Casimir bounds for a Heisenberg magnet on an infinite decorated chain of four sites per cell

Site i has spin sᵢ and spin vector Sᵢ (ħ = 1). H is the sum of h over all shifts of the site numbers by multiples of 4. Enclose the ground-state energy per cell, e₀, for
  (a) h = S₁·S₂ + S₁·S₅ + S₂·S₃ + S₂·S₄ + S₃·S₄, with all spins 1/2
  (b) h = 5S₁·S₂ + 5S₁·S₅ + 5S₂·S₃ + 5S₂·S₄ + S₃·S₄, with all spins 1/2
  (c) h = S₁·S₂ + S₁·S₅ + S₂·S₃ + S₂·S₄ + S₃·S₄, with spin 1/2 on sites 1 and 2; 3/2 on sites 3 and 4

(a) Giving each term its own lowest eigenvalue, e₀ ≥ −15/4. Larger blocks can do better, and the addition of angular momenta solves some of them. Translates of a term count as the same term.

If the spins of two groups of sites add up to p ≥ q, the scalar product of their spin vectors is at least −q(p + 1). Allowing stars (a site with some of its neighbours), write h as the sum of the left sides in
  (1/2)S₅·(S₁ + S₆ + S₉) ≥ −(1/2)·(1/2)·(5/2) = −5/8
  (1/2)S₂·(S₁ + S₃ + S₄) ≥ −5/8
  (1/2)S₃·(S₂ + S₄) ≥ −(1/2)·(1/2)·2 = −1/2
  (1/2)S₄·(S₂ + S₃) ≥ −1/2
The shared terms add up: (1/2)·2 = 1 for S₁·S₅; 1/2 + 1/2 = 1 for S₁·S₂, S₂·S₃, S₂·S₄, S₃·S₄. So e₀ ≥ −9/4 = −2.25.

Over all pairs of a group with total spin S, Σ Sᵢ·Sⱼ = [S(S+1) − Σ sᵢ(sᵢ+1)]/2. Allowing fully connected groups, write h as the sum of the left sides in
  (1/2)S₁·S₂ ≥ −(1/2)·(1/2)·(3/2) = −3/8
  (1/2)S₅·(S₁ + S₆ + S₉) ≥ −5/8
  S₂·S₃ + S₂·S₄ + S₃·S₄ ≥ (3/4 − 3·(3/4))/2 = −3/4
Here 1/2 + 1/2 = 1 for S₁·S₂; (1/2)·2 = 1 for S₁·S₅. So e₀ ≥ −7/4 = −1.75.

For an upper bound, take the state, repeated every four sites, with
  the singlets S₁·S₂ = S₃·S₄ = −3/4
A bond between separate factors of the state gives ⟨Sᵢᶻ⟩⟨Sⱼᶻ⟩. This gives ⟨h⟩ = −3/4 − 3/4 = −3/2 = −1.5.

Hence −1.75 ≤ e₀ ≤ −1.5, a gap of 17% of the trial energy's depth below the spectrum's mean (at 0). A ring of 12 sites gives −1.583 (uncertified).

(b) Term by term, e₀ ≥ −63/4.

Allowing stars, write h as the sum of the left sides in
  (5/2)S₅·(S₁ + S₆ + S₉) ≥ −(5/2)·(1/2)·(5/2) = −25/8
  2S₂·(S₃ + S₄) ≥ −2·(1/2)·2 = −2
  (5/2)S₂·(S₁ + S₃ + S₄) ≥ −25/8
  (1/2)S₃·(S₂ + S₄) ≥ −1/2
  (1/2)S₄·(S₂ + S₃) ≥ −1/2
Here (5/2)·2 = 5 for S₁·S₅; 5/2 + 5/2 = 5 for S₁·S₂; 2 + 5/2 + 1/2 = 5 for S₂·S₃, S₂·S₄; 1/2 + 1/2 = 1 for S₃·S₄. So e₀ ≥ −37/4 = −9.25.

Allowing fully connected groups, write h as the sum of the left sides in
  (5/2)S₅·(S₁ + S₆ + S₉) ≥ −25/8
  (3/2)S₂·(S₃ + S₄) ≥ −(3/2)·(1/2)·2 = −3/2
  (5/2)S₂·(S₁ + S₃ + S₄) ≥ −25/8
  S₂·S₃ + S₂·S₄ + S₃·S₄ ≥ −3/4
Here (5/2)·2 = 5 for S₁·S₅; 5/2 + 5/2 = 5 for S₁·S₂; 3/2 + 5/2 + 1 = 5 for S₂·S₃, S₂·S₄. So e₀ ≥ −17/2 = −8.5.

For an upper bound, take the state, repeated every eight sites, with
  S₃ + S₄ (spin 1) and S₂ coupled to spin 1/2 up, with scalar product −1 and ⟨S₂ᶻ⟩ = −1/6, ⟨S₃ᶻ⟩ = ⟨S₄ᶻ⟩ = 1/3
  S₇ + S₈ (spin 1) and S₆ coupled to spin 1/2 up, with scalar product −1 and ⟨S₆ᶻ⟩ = −1/6, ⟨S₇ᶻ⟩ = ⟨S₈ᶻ⟩ = 1/3
  the singlet S₅·S₉ = −3/4
In a group of sites at its largest spin p, Sᵢ acts as sᵢ/p times the group's spin, and an inner bond gives sᵢsⱼ. The moments follow from a rule: if spins p and q are coupled to total spin S with Sᶻ = S, the first has the mean z component [S(S+1) + p(p+1) − q(q+1)]/(2S + 2). Two cells give e₀ ≤ [5·(−1/2) + 5·(−1/2) + 1/4 + 5·(−3/4) + 5·(−1/2) + 5·(−1/2) + 1/4]/2 = −53/8 = −6.625.

Hence −8.5 ≤ e₀ ≤ −6.625, a gap of 28% of the trial energy's depth below the spectrum's mean (at 0). A ring of 12 sites gives −7.032.

(c) Term by term, e₀ ≥ −31/4.

Allowing stars, write h as the sum of the left sides in
  (1/2)S₅·(S₁ + S₆ + S₉) ≥ −(1/2)·(1/2)·(5/2) = −5/8
  (1/2)S₂·(S₁ + S₃ + S₄) ≥ −(1/2)·(1/2)·(9/2) = −9/8
  (1/2)S₃·(S₂ + S₄) ≥ −(1/2)·(3/2)·3 = −9/4
  (1/2)S₄·(S₂ + S₃) ≥ −9/4
Here (1/2)·2 = 1 for S₁·S₅; 1/2 + 1/2 = 1 for S₁·S₂, S₂·S₃, S₂·S₄, S₃·S₄. So e₀ ≥ −25/4 = −6.25.

Allowing fully connected groups, write h as the sum of the left sides in
  (1/2)S₁·S₂ ≥ −(1/2)·(1/2)·(3/2) = −3/8
  (1/2)S₅·(S₁ + S₆ + S₉) ≥ −5/8
  S₂·S₃ + S₂·S₄ + S₃·S₄ ≥ (3/4 − 3/4 − 2·(15/4))/2 = −15/4
Here 1/2 + 1/2 = 1 for S₁·S₂; (1/2)·2 = 1 for S₁·S₅. So e₀ ≥ −19/4 = −4.75.

For an upper bound, take the state, repeated every four sites, with
  the singlets S₁·S₂ = −3/4, S₃·S₄ = −15/4
This gives ⟨h⟩ = −3/4 − 15/4 = −9/2 = −4.5.

Hence −4.75 ≤ e₀ ≤ −4.5, a gap of 5.6% of the trial energy's depth below the spectrum's mean (at 0).